Which rows of the Q and G conditions a lower bound can do without

Example 1: F···H···NH₂ with H1 0.97 Å from F and 1.71 Å from N (doublet), in 6-31G

The reacting complex F···H···NH₂, with H1 0.97 Å from F and 1.71 Å from N, in a straight line. Its nuclei are fixed at these points, in Å:
H1 −0.385 −0.039 0
F −1.354 0 0
N 1.324 −0.107 0
H4 1.651 0.393 −0.817
H5 1.651 0.393 0.817
We keep 15 electrons in 22 localized ROHF/6-31G orbitals of the doublet, and freeze 4 core electrons. Filled in Hartree–Fock: 1 = σ(H1–F), 2 = sp(F), 3 = pz(F), 4 = p(F), 5 = sp(N), 6 = σ(N–H4), 7 = σ(N–H5). Half filled: 8 = p(N). Empty: 9 = σ*(H1–F), 10 = σ*(N–H4), 11 = σ*(N–H5). Outer (empty, and beyond the valence shells): 12 = s on H1; 13–16 = s, px, py, pz on F; 17–20 = s, px, py, pz on N; 21 = s on H4; 22 = s on H5.

H is the Hamiltonian in these orbitals, defined by its integrals rounded to doubles, and E₀ is its lowest doublet energy, in this finite basis and not the continuum. Energies are in millihartree, measured from the Hartree–Fock energy, rounded to −155.52343 hartree. Hartree–Fock means the solution that our iterations reach, which need not be the lowest. Bounds are proved, rounding errors included, and other numbers are only computed. The bounds are rounded outwards, and the windows between them come from the printed numbers, as do percentages. A solve can stop short of its optimum, usually by under 0.1 millihartree, so two solves of the same program can differ slightly.

A lower bound L comes from a semidefinite program that writes H − L as a sum of squares, plus terms that vanish at this electron number and spin. The P, Q and G conditions supply the squares O†O in which O is a sum of terms a_p a_q (P), of terms a†_p a†_q (Q), or of terms a†_p a_q and a constant (G). The T2′ condition supplies (C + u)†(C + u) + (C + v)(C + v)†, whose three-body parts cancel. Here C is a sum of cubic terms a†_p a_q a_r, and u and v are sums of single annihilators. We take the state with S_z = S, and use the terms of T2′ that change S_z by ½. The dual program minimizes the energy over one- and two-electron density matrices that give the vanishing terms a zero mean and no allowed square a negative one. No real state need have these relaxed density matrices. A square's mean is a quadratic form in its coefficients, so each condition says that this form's matrix has no negative eigenvalue. To write it, we normal-order the terms with respect to Hartree–Fock, and count distinct products of spin-orbital operators as orthonormal.

An upper bound comes from a trial state, for which we try two or more choices of orbitals and starting point, suggested by a rough solve with T2′, and keep the most promising. Apart from the bound, we compute the state's second-order perturbation correction, from a random sample of its terms if there are too many to sum.

A selected-CI trial state of about 500,000 determinants in localized orbitals gives E₀ ≤ −236.8, and second-order perturbation theory would lower its energy by 0.58. P, Q and G give E₀ ≥ −275.4, so the window between the bounds is 38.6 wide.

We also impose T2′ on the 1331 index triples pqr with no outer index, and keep it throughout this search. Then E₀ ≥ −269.9, a window of 33.1.

Each of P, Q and G splits into blocks by the spin of O, with a row for each of its orthonormal two-operator terms. The table describes an optimal certificate, apart from its T2′ squares. A block's weight is the sum of its squared coefficients, its rank counts the orthogonal squares that weigh over 1 millihartree, and its slack is the mean of its squares in the trial state. With T2′, the ranks can depend on how many squares our solver starts with, and need not be what the optimum requires.
block | rows | rank | weight | slack
same-spin P | 462 | 142 | 16000 | 3.7
opposite-spin P | 484 | 170 | 16000 | 3.7
same-spin Q | 462 | 7 | 250 | 0.1
opposite-spin Q | 484 | 20 | 2900 | 1.8
spin-conserving G | 968 | 156 | 33000 | 15.9
spin-flip G | 968 | 108 | 7500 | 2.5

We now remove rows from Q and G, to make the program smaller. We sort the orbitals into classes: f = 1–7 (filled); h = 8 (half filled); e = 9–11 (empty valence); o = 12–22 (outer). The rows f†o of G are the terms a†_p a_q with p in f and q in o, the rows f†o† of Q are the terms a†_p a†_q, and ∗ is any orbital. Each round tries several removals, solves each roughly to find its loss, and keeps the one that loses least per row. We then solve that one accurately, so its bound can differ a little from what the loss suggests. Before solving, we find the rows' weight in the present certificate, and their deletion cost: the mean that the squares would have at the relaxed density matrices, where they now vanish, if we just deleted those terms.

A round's candidates are all such sets of rows, each within one block, that hold over 3.5% of the rows left in Q and G, counting as one any that would remove the same pairs of orbitals from the same block. If we have more than eight to choose from, we try the four with the lowest value of (deletion cost + 0.01 × weight + 0.3)/rows^1.5, and four others at random. We leave out of the tables any whose solve doesn't converge. We stop after 11 rounds, or sooner if our losses reach half the window of P, Q and G, or if a round has fewer than four removals to compare.

Round 1, with 2882 rows of Q and G. We try 8 of the 32 candidates.
removal | rows | weight | deletion cost
(a) f†o† from same-spin Q | 154 | 14 | 0.08
(b) o†o† from same-spin Q | 110 | 0.1 | 0.10
(c) o†∗† from same-spin Q | 352 | 14 | 0.20
(d) ∗†∗† from same-spin Q | 462 | 250 | 0.00
(e) f†o† from opposite-spin Q | 154 | 25 | 0.25
(f) ∗†e from spin-conserving G | 132 | 4400 | 63.2
(g) ∗†∗ from spin-conserving G | 968 | 33000 | 0.94
(h) ∗†o from spin-flip G | 484 | 6300 | 14.3
Losses (here and below, from the unrounded bounds), smallest first: (a) 0.01, (b) 0.07, (c) 0.09, (d) 0.16, (e) 0.54, (h) 7.9, (f) 152, (g) 4450.
We remove (a), which leaves E₀ ≥ −270.0, a window of 33.2.

Round 2, with 2728 rows of Q and G. We try 8 of the 33 candidates.
removal | rows | weight | deletion cost
(a) e†∗† from same-spin Q | 120 | 0.0 | 0.01
(b) o†o† from same-spin Q | 110 | 0.1 | 0.10
(c) o†∗† from same-spin Q | 198 | 0.1 | 0.12
(d) ∗†∗† from same-spin Q | 308 | 170 | 0.00
(e) f†o† from opposite-spin Q | 154 | 25 | 0.25
(f) o†o from spin-conserving G | 242 | 3800 | 24.5
(g) ∗†f from spin-conserving G | 308 | 4500 | 244
(h) ∗†e from spin-flip G | 132 | 670 | 5.6
Losses, smallest first: (a) 0.01, (b) 0.09, (c) 0.09, (d) 0.15, (e) 0.55, (h) 2.3, (g) 2250, (f) 3370.
We remove (a), which leaves E₀ ≥ −270.0, a window of 33.2.

Round 3, with 2608 rows of Q and G. We try 8 of the 31 candidates.
removal | rows | weight | deletion cost
(a) o†o† from same-spin Q | 110 | 0.1 | 0.09
(b) o†∗† from same-spin Q | 132 | 0.1 | 0.09
(c) ∗†∗† from same-spin Q | 188 | 140 | 0.00
(d) f†o† from opposite-spin Q | 154 | 24 | 0.25
(e) f†∗ from spin-conserving G | 308 | 25000 | 241
(f) o†o from spin-conserving G | 242 | 3800 | 24.5
(g) o†∗ from spin-conserving G | 484 | 4100 | 153
(h) ∗†o from spin-flip G | 484 | 6200 | 14.2
Losses, smallest first: (b) 0.08, (a) 0.08, (c) 0.14, (d) 0.55, (h) 7.9, (e) 3080, (f) 3370, (g) 3930.
We remove (b), which leaves E₀ ≥ −270.0, a window of 33.2.

Round 4, with 2476 rows of Q and G. We try 8 of the 28 candidates.
removal | rows | weight | deletion cost
(a) f†o† from opposite-spin Q | 154 | 25 | 0.25
(b) o†∗† from opposite-spin Q | 363 | 36 | 10.8
(c) f†o from spin-conserving G | 154 | 17000 | 108
(d) o†∗ from spin-conserving G | 484 | 4100 | 154
(e) f†o from spin-flip G | 154 | 4700 | 12.3
(f) e†∗ from spin-flip G | 132 | 700 | 8.7
(g) o†o from spin-flip G | 242 | 720 | 1.0
(h) o†∗ from spin-flip G | 484 | 770 | 13.9
Losses, smallest first: (a) 0.54, (g) 1.3, (f) 3.9, (e) 6.5, (b) 6.9, (h) 8.1, (c) 814, (d) 3930.
We remove (a), which leaves E₀ ≥ −270.6, a window of 33.8.

Round 5, with 2322 rows of Q and G. We try 8 of the 27 candidates.
removal | rows | weight | deletion cost
(a) o†∗† from opposite-spin Q | 209 | 11 | 10.0
(b) f†∗ from spin-conserving G | 308 | 25000 | 243
(c) o†∗ from spin-conserving G | 484 | 4200 | 154
(d) f†o from spin-flip G | 154 | 4900 | 12.8
(e) f†∗ from spin-flip G | 308 | 5900 | 21.4
(f) o†o from spin-flip G | 242 | 710 | 1.0
(g) o†∗ from spin-flip G | 484 | 770 | 14.3
(h) ∗†∗ from spin-flip G | 968 | 7800 | 0.00
Losses, smallest first: (f) 1.3, (a) 6.4, (d) 6.7, (e) 7.7, (g) 8.2, (h) 8.4, (b) 3890, (c) 4650.
We remove (f), which leaves E₀ ≥ −271.9, a window of 35.1.

Round 6, with 2080 rows of Q and G. We try 8 of the 26 candidates.
removal | rows | weight | deletion cost
(a) o†∗† from opposite-spin Q | 209 | 11 | 10.6
(b) f†f from spin-conserving G | 98 | 4300 | 50.7
(c) f†o from spin-conserving G | 154 | 18000 | 111
(d) ∗†o from spin-conserving G | 484 | 24000 | 150
(e) ∗†∗ from spin-conserving G | 968 | 34000 | 0.91
(f) f†f from spin-flip G | 98 | 190 | 0.64
(g) o†∗ from spin-flip G | 242 | 38 | 12.6
(h) ∗†∗ from spin-flip G | 726 | 5800 | 0.00
Losses, smallest first: (f) 0.43, (a) 6.4, (g) 6.9, (h) 7.1, (c) 888, (b) 1590, (d) 6230, (e) 8060.
We remove (f), which leaves E₀ ≥ −272.3, a window of 35.5.

Round 7, with 1982 rows of Q and G. We try 8 of the 25 candidates.
removal | rows | weight | deletion cost
(a) f†∗† from opposite-spin Q | 105 | 2700 | 19.1
(b) o†∗† from opposite-spin Q | 209 | 11 | 10.7
(c) ∗†∗† from opposite-spin Q | 330 | 2800 | 0.00
(d) ∗†e from spin-conserving G | 132 | 4500 | 64.9
(e) ∗†o from spin-conserving G | 484 | 25000 | 152
(f) o†∗ from spin-flip G | 242 | 26 | 11.2
(g) ∗†e from spin-flip G | 132 | 400 | 3.7
(h) ∗†∗ from spin-flip G | 628 | 4800 | 0.00
Losses, smallest first: (g) 1.6, (b) 6.4, (f) 6.5, (h) 6.7, (a) 6.8, (c) 6.8, (d) 160, (e) 6380.
We remove (h), which leaves E₀ ≥ −279.0, a window of 42.2.

Round 8, with 1354 rows of Q and G. We try 8 of the 22 candidates.
removal | rows | weight | deletion cost
(a) f†∗† from same-spin Q | 56 | 0.0 | 0.00
(b) ∗†∗† from same-spin Q | 56 | 0.0 | 0.00
(c) e†o† from opposite-spin Q | 66 | 4.6 | 4.5
(d) o†∗† from opposite-spin Q | 209 | 18 | 16.9
(e) ∗†∗† from opposite-spin Q | 330 | 3800 | 0.00
(f) f†∗ from spin-conserving G | 308 | 28000 | 254
(g) ∗†o from spin-conserving G | 484 | 27000 | 164
(h) ∗†∗ from spin-conserving G | 968 | 36000 | 0.91
Losses, smallest first: (a) 0.00, (b) 0.00, (c) 2.9, (d) 7.3, (e) 7.5, (f) 6410, (g) 6980, (h) 8950.
We remove (a), which leaves E₀ ≥ −279.0, a window of 42.2.

Round 9, with 1298 rows of Q and G. We try 8 of the 20 candidates.
removal | rows | weight | deletion cost
(a) e†o† from opposite-spin Q | 66 | 4.6 | 4.5
(b) o†o† from opposite-spin Q | 121 | 12 | 11.9
(c) o†∗† from opposite-spin Q | 209 | 18 | 16.8
(d) ∗†∗† from opposite-spin Q | 330 | 3800 | 0.00
(e) f†o from spin-conserving G | 154 | 20000 | 122
(f) f†∗ from spin-conserving G | 308 | 28000 | 254
(g) o†∗ from spin-conserving G | 484 | 4000 | 167
(h) ∗†∗ from spin-conserving G | 968 | 36000 | 0.91
Losses, smallest first: (a) 3.0, (b) 6.6, (c) 7.3, (d) 7.6, (e) 982, (f) 6430, (g) 7420, (h) 8950.
We remove (d), which leaves E₀ ≥ −286.5, a window of 49.7.

Round 10, with 968 rows of Q and G. We try 8 of the 17 candidates.
removal | rows | weight | deletion cost
(a) f†∗ from spin-conserving G | 308 | 34000 | 295
(b) e†o from spin-conserving G | 66 | 2100 | 8.2
(c) o†e from spin-conserving G | 66 | 220 | 3.7
(d) o†o from spin-conserving G | 242 | 4500 | 32.9
(e) o†∗ from spin-conserving G | 484 | 4900 | 193
(f) ∗†f from spin-conserving G | 308 | 5200 | 295
(g) ∗†e from spin-conserving G | 132 | 5400 | 73.0
(h) ∗†∗ from spin-conserving G | 968 | 43000 | 1.4
Losses, smallest first: (c) 11.0, (b) 18.8, (g) 174, (f) 5310, (d) 5930, (a) 6530, (e) 8220, (h) 9340.
We remove (c), which leaves E₀ ≥ −297.5, a window of 60.7.

In all, removing 69% of the rows of Q and G has taken the window from 33.1 to 60.7.

Example 2: the aminomethyl radical with its H3–C–N–H5 dihedral at 180°, in 6-31G

The definitions and methods carry over from above, with every symbol now referring to this example.

The aminomethyl radical (CH₄N, SMILES [CH2]N), turned about its C–N bond so that the dihedral H3–C–N–H5 is 180° (from 41°). Its nuclei are fixed at these points, in Å:
C 0.083 −0.084 −0.725
N −0.092 −0.062 0.658
H3 −0.812 −0.102 −1.316
H4 0.938 0.446 −1.102
H5 0.771 −0.045 1.183
H6 −0.751 0.634 0.978
We keep 13 electrons in 24 localized ROHF/6-31G orbitals of the doublet, and freeze 4 core electrons. Filled in Hartree–Fock: 1 = σ(C–N), 2 = σ(C–H3), 3 = σ(C–H4), 4 = sp(N), 5 = σ(N–H5), 6 = σ(N–H6). Half filled: 7 = p(C). Empty: 8 = σ*(C–N), 9 = σ*(C–H3), 10 = σ*(C–H4), 11 = σ*(N–H5), 12 = σ*(N–H6). Outer (empty, and beyond the valence shells): 13–16 = s, px, py, pz on C; 17–20 = s, px, py, pz on N; 21 = s on H3; 22 = s on H4; 23 = s on H5; 24 = s on H6.

Energies are in millihartree, measured from the Hartree–Fock energy, rounded to −94.54096 hartree.

A selected-CI trial state of about 1 million determinants in localized orbitals gives E₀ ≤ −211.8, and second-order perturbation theory would lower its energy by 1.4. P, Q and G give E₀ ≥ −273.1, so the window between the bounds is 61.3 wide.

We also impose T2′ on the 2842 index triples pqr with at least two indices occupied in the mean field, and keep it throughout this search. Then E₀ ≥ −238.1, a window of 26.3.

The table describes an optimal certificate, apart from its T2′ squares.
block | rows | rank | weight | slack
same-spin P | 552 | 265 | 8000 | 0.7
opposite-spin P | 576 | 290 | 16000 | 2.2
same-spin Q | 552 | 3 | 28 | 0.0
opposite-spin Q | 576 | 13 | 2400 | 1.1
spin-conserving G | 1152 | 127 | 15000 | 9.9
spin-flip G | 1152 | 64 | 2100 | 0.6

We now remove rows from Q and G, to make the program smaller. We sort the orbitals into classes: f = 1–6 (filled); h = 7 (half filled); e = 8–12 (empty valence); o = 13–24 (outer).

Round 1, with 3432 rows of Q and G. We try 8 of the 32 candidates.
removal | rows | weight | deletion cost
(a) f†∗† from same-spin Q | 246 | 28 | 0.01
(b) e†∗† from same-spin Q | 210 | 1.5 | 0.01
(c) o†∗† from same-spin Q | 420 | 0.5 | 0.01
(d) ∗†∗† from same-spin Q | 552 | 28 | 0.00
(e) o†∗† from opposite-spin Q | 432 | 10 | 5.1
(f) ∗†f from spin-conserving G | 288 | 1800 | 138
(g) ∗†o from spin-conserving G | 576 | 8600 | 31.3
(h) o†o from spin-flip G | 288 | 120 | 0.19
Losses (here and below, from the unrounded bounds), smallest first: (c) 0.01, (b) 0.01, (a) 0.03, (d) 0.03, (h) 0.19, (e) 3.4, (g) 165, (f) 251.
We remove (c), which leaves E₀ ≥ −238.2, a window of 26.4.

Round 2, with 3012 rows of Q and G. We try 8 of the 32 candidates.
removal | rows | weight | deletion cost
(a) ∗†∗† from same-spin Q | 132 | 17 | 0.00
(b) f†o† from opposite-spin Q | 144 | 4.8 | 0.11
(c) o†o† from opposite-spin Q | 144 | 3.3 | 3.3
(d) e†o from spin-conserving G | 120 | 860 | 2.3
(e) ∗†e from spin-conserving G | 240 | 4200 | 71.7
(f) f†o from spin-flip G | 144 | 1200 | 1.4
(g) o†o from spin-flip G | 288 | 120 | 0.19
(h) o†∗ from spin-flip G | 576 | 150 | 1.7
Losses, smallest first: (a) 0.01, (b) 0.14, (g) 0.18, (f) 0.47, (h) 0.59, (c) 2.8, (d) 11.4, (e) 528.
We remove (a), which leaves E₀ ≥ −238.2, a window of 26.4.

Round 3, with 2880 rows of Q and G. We try 8 of the 31 candidates.
removal | rows | weight | deletion cost
(a) f†o† from opposite-spin Q | 144 | 4.8 | 0.11
(b) e†∗ from spin-conserving G | 240 | 1900 | 92.8
(c) o†o from spin-conserving G | 288 | 1700 | 7.3
(d) ∗†o from spin-conserving G | 576 | 8600 | 31.3
(e) o†o from spin-flip G | 288 | 120 | 0.19
(f) o†∗ from spin-flip G | 576 | 150 | 1.7
(g) ∗†o from spin-flip G | 576 | 1600 | 1.7
(h) ∗†∗ from spin-flip G | 1152 | 2100 | 0.00
Losses, smallest first: (a) 0.15, (e) 0.19, (f) 0.59, (g) 0.71, (h) 0.80, (c) 61.8, (d) 165, (b) 640.
We remove (e), which leaves E₀ ≥ −238.4, a window of 26.6.

Round 4, with 2592 rows of Q and G. We try 8 of the 30 candidates.
removal | rows | weight | deletion cost
(a) f†o† from opposite-spin Q | 144 | 4.9 | 0.11
(b) f†∗† from opposite-spin Q | 252 | 2300 | 19.4
(c) o†∗† from opposite-spin Q | 432 | 10 | 5.1
(d) e†o from spin-conserving G | 120 | 870 | 2.4
(e) ∗†e from spin-conserving G | 240 | 4200 | 71.9
(f) o†e from spin-flip G | 120 | 21 | 0.32
(g) o†∗ from spin-flip G | 288 | 23 | 1.4
(h) ∗†e from spin-flip G | 240 | 370 | 2.9
Losses, smallest first: (a) 0.15, (f) 0.24, (g) 0.41, (h) 0.60, (c) 3.4, (b) 4.5, (d) 11.7, (e) 537.
We remove (a), which leaves E₀ ≥ −238.5, a window of 26.7.

Round 5, with 2448 rows of Q and G. We try 8 of the 29 candidates.
removal | rows | weight | deletion cost
(a) f†∗† from opposite-spin Q | 108 | 2300 | 19.2
(b) o†∗† from opposite-spin Q | 288 | 5.4 | 4.9
(c) o†f from spin-conserving G | 144 | 33 | 32.4
(d) ∗†o from spin-conserving G | 576 | 8800 | 31.6
(e) o†f from spin-flip G | 144 | 1.1 | 1.0
(f) o†e from spin-flip G | 120 | 21 | 0.31
(g) o†∗ from spin-flip G | 288 | 22 | 1.4
(h) ∗†∗ from spin-flip G | 864 | 1800 | 0.00
Losses, smallest first: (f) 0.24, (e) 0.26, (g) 0.40, (h) 0.61, (b) 3.3, (a) 4.4, (c) 28.9, (d) 174.
We remove (h), which leaves E₀ ≥ −239.1, a window of 27.3.

Round 6, with 1584 rows of Q and G. We try 8 of the 22 candidates.
removal | rows | weight | deletion cost
(a) f†e† from opposite-spin Q | 60 | 12 | 0.20
(b) e†o† from opposite-spin Q | 120 | 1.3 | 1.3
(c) o†o† from opposite-spin Q | 144 | 3.3 | 3.3
(d) o†∗† from opposite-spin Q | 288 | 5.4 | 4.9
(e) f†∗ from spin-conserving G | 288 | 11000 | 143
(f) e†o from spin-conserving G | 120 | 960 | 2.6
(g) ∗†f from spin-conserving G | 288 | 1900 | 139
(h) ∗†e from spin-conserving G | 240 | 4500 | 72.7
Losses, smallest first: (a) 0.31, (b) 1.1, (c) 2.8, (d) 3.3, (f) 12.3, (g) 296, (e) 632, (h) 715.
We remove (a), which leaves E₀ ≥ −239.4, a window of 27.6.

Round 7, with 1524 rows of Q and G. We try 8 of the 20 candidates.
removal | rows | weight | deletion cost
(a) e†o† from opposite-spin Q | 120 | 1.2 | 1.2
(b) e†∗† from opposite-spin Q | 155 | 17 | 15.2
(c) o†o† from opposite-spin Q | 144 | 3.2 | 3.2
(d) o†∗† from opposite-spin Q | 288 | 5.2 | 4.7
(e) ∗†∗† from opposite-spin Q | 372 | 2200 | 0.00
(f) f†∗ from spin-conserving G | 288 | 11000 | 144
(g) ∗†f from spin-conserving G | 288 | 1900 | 140
(h) ∗†e from spin-conserving G | 240 | 4600 | 73.5
Losses, smallest first: (a) 1.0, (c) 2.7, (d) 3.1, (b) 3.5, (e) 4.1, (g) 302, (f) 646, (h) 858.
We remove (a), which leaves E₀ ≥ −240.5, a window of 28.7.

Round 8, with 1404 rows of Q and G. We try 8 of the 19 candidates.
removal | rows | weight | deletion cost
(a) o†o† from opposite-spin Q | 144 | 2.5 | 2.5
(b) o†∗† from opposite-spin Q | 168 | 3.1 | 2.8
(c) ∗†∗† from opposite-spin Q | 252 | 1500 | 0.00
(d) f†f from spin-conserving G | 72 | 1900 | 35.5
(e) e†∗ from spin-conserving G | 240 | 2100 | 96.2
(f) o†f from spin-conserving G | 144 | 33 | 32.6
(g) ∗†e from spin-conserving G | 240 | 4800 | 75.1
(h) ∗†∗ from spin-conserving G | 1152 | 17000 | 0.55
Losses, smallest first: (a) 1.9, (b) 2.1, (c) 3.1, (f) 29.0, (d) 109, (g) 858, (e) 1080, (h) 1500.
We remove (c), which leaves E₀ ≥ −243.5, a window of 31.7.

Round 9, with 1152 rows of Q and G. We try 8 of the 18 candidates.
removal | rows | weight | deletion cost
(a) f†e from spin-conserving G | 60 | 4000 | 55.0
(b) e†∗ from spin-conserving G | 240 | 2200 | 100
(c) o†e from spin-conserving G | 120 | 240 | 4.2
(d) o†o from spin-conserving G | 288 | 1800 | 8.0
(e) o†∗ from spin-conserving G | 576 | 2100 | 51.3
(f) ∗†f from spin-conserving G | 288 | 2200 | 147
(g) ∗†e from spin-conserving G | 240 | 5400 | 80.2
(h) ∗†∗ from spin-conserving G | 1152 | 19000 | 0.68
Losses, smallest first: (c) 13.6, (d) 67.0, (a) 107, (e) 152, (f) 304, (g) 859, (b) 1110, (h) 1500.
We remove (c), which leaves E₀ ≥ −257.2, a window of 45.4.

Round 10, with 1032 rows of Q and G. We try 8 of the 17 candidates.
removal | rows | weight | deletion cost
(a) f†e from spin-conserving G | 60 | 3300 | 47.4
(b) h†∗ from spin-conserving G | 48 | 480 | 7.9
(c) o†f from spin-conserving G | 144 | 36 | 35.6
(d) o†o from spin-conserving G | 288 | 2000 | 9.3
(e) o†∗ from spin-conserving G | 456 | 2100 | 50.7
(f) ∗†e from spin-conserving G | 120 | 4400 | 74.7
(g) ∗†o from spin-conserving G | 576 | 10000 | 40.7
(h) ∗†∗ from spin-conserving G | 1032 | 17000 | 0.71
Losses, smallest first: (b) 14.5, (c) 32.3, (d) 72.6, (a) 102, (e) 138, (g) 287, (f) 846, (h) 1490.
We remove (c), which leaves E₀ ≥ −289.4, a window of 77.6.

In all, removing 74% of the rows of Q and G has taken the window from 26.3 to 77.6.